7 repelling beads joined by 10 springs

Classical beads a to g move in three dimensions. Each of the springs ab, bc, bf, bg, cd, cf, cg, de, ef, eg has the energy r²/2, and each of the 21 pairs of beads adds 1/r, r being their distance. Springs can cross. Enclose the lowest energy E₀.

Bounds are rounded outwards (lower ones down, upper ones up), the best c down, and energies in other dimensions up. Gaps come from the printed bounds.

For any w > 0, 1/r ≥ m(w) − wr²/2 with m = (3/2)w^(1/3), and equality at w = 1/r³. Giving each pair a weight w leaves Σ m(w) plus a quadratic form in the positions, with the matrix Ω = L − L(w), where L is the springs' graph Laplacian and L(w) that of the weights. So Ω ⪰ 0 proves E₀ ≥ Σ m(w).

Equal weights. The degrees are 1, 4, 4, 2, 3, 3, 3, and det(λ − L) = λ(λ − 3)(λ⁵ − 17λ⁴ + 107λ³ − 305λ² + 383λ − 161). Its lowest nonzero root, 0.8254, must cover the eigenvalue 7w of L(w), so w = 0.1179 (rounded down) and E₀ ≥ 15.44.

Paths. There are 10, 9, 2 pairs at graph distances D = 1, 2, 3. Try w = c/D³. By Cauchy–Schwarz a pair's r² is at most D times the sum of r² along a shortest path, so it loads each spring there by c/D², shared equally among such paths. The loads, divided by c, are
ab: 1 + 3/4 + 2/9 = 1.9722
cd: 1 + (7/3)/4 + 1/9 = 1.6944
bc: 1 + 2/4 + 1/9 = 1.6111
bf bg: 1 + (11/6)/4 + (1/2)/9 = 1.5139
ef eg: 1 + (5/3)/4 + (1/2)/9 = 1.4722
de: 1 + (4/3)/4 = 1.3333
cf cg: 1 + (7/6)/4 = 1.2917
Loads up to 1 keep Ω ⪰ 0, so c ≈ 0.5070. The unrounded c gives m ≈ 1.1961, 0.5981, 0.3987 and E₀ ≥ 18.14. Testing Ω directly allows c = 0.6067, for 19.25.

Free weights. E is convex in the Gram matrix of the beads, so its minimum in 6 dimensions is easy to find, and its unrounded distances give the best w, here rounded down.
pairs | D | r | w | m
ab | 1 | 1.290 | 0.465 | 1.16210
bc | 1 | 1.164 | 0.634 | 1.28861
bf bg | 1 | 1.186 | 0.599 | 1.26445
cd | 1 | 1.255 | 0.505 | 1.19451
cf cg | 1 | 1.072 | 0.81 | 1.39825
de | 1 | 1.139 | 0.677 | 1.31711
ef eg | 1 | 1.209 | 0.565 | 1.24005
ac | 2 | 2.379 | 0.0742 | 0.63032
af ag | 2 | 2.337 | 0.0782 | 0.64145
bd | 2 | 2.365 | 0.0756 | 0.63426
be | 2 | 1.955 | 0.133 | 0.76567
ce | 2 | 1.324 | 0.43 | 1.13218
df dg | 2 | 1.764 | 0.182 | 0.85006
fg | 2 | 1.379 | 0.381 | 1.08743
ad | 3 | 3.624 | 0.021 | 0.41384
ae | 3 | 3.226 | 0.0297 | 0.46453
Ω has the diagonal 0.254, 1.494, 0.737, 0.357, 0.6, 0.385, 0.385, and exact elimination finds only the positive pivots 0.254, 0.366, 0.595, 0.002, 0.01, 0.002. So E₀ ≥ 20.8790. Weights of 14 digits (<0.01 s) give 20.888570, and with the best of 150 descents in 3D,
20.888570 ≤ E₀ ≤ 20.888571.

Relative to the upper bound, the gap is 26% with equal weights, 13% with paths, 7.8% with the best c and under 0.0001% with free weights. The relaxed optimum spans 3 dimensions (numerically), with Σx² = 8.53, 1.00, 0.950 along its principal axes. The best energies found in 1D (24.1204) and in 2D (21.4826) obey the same bound.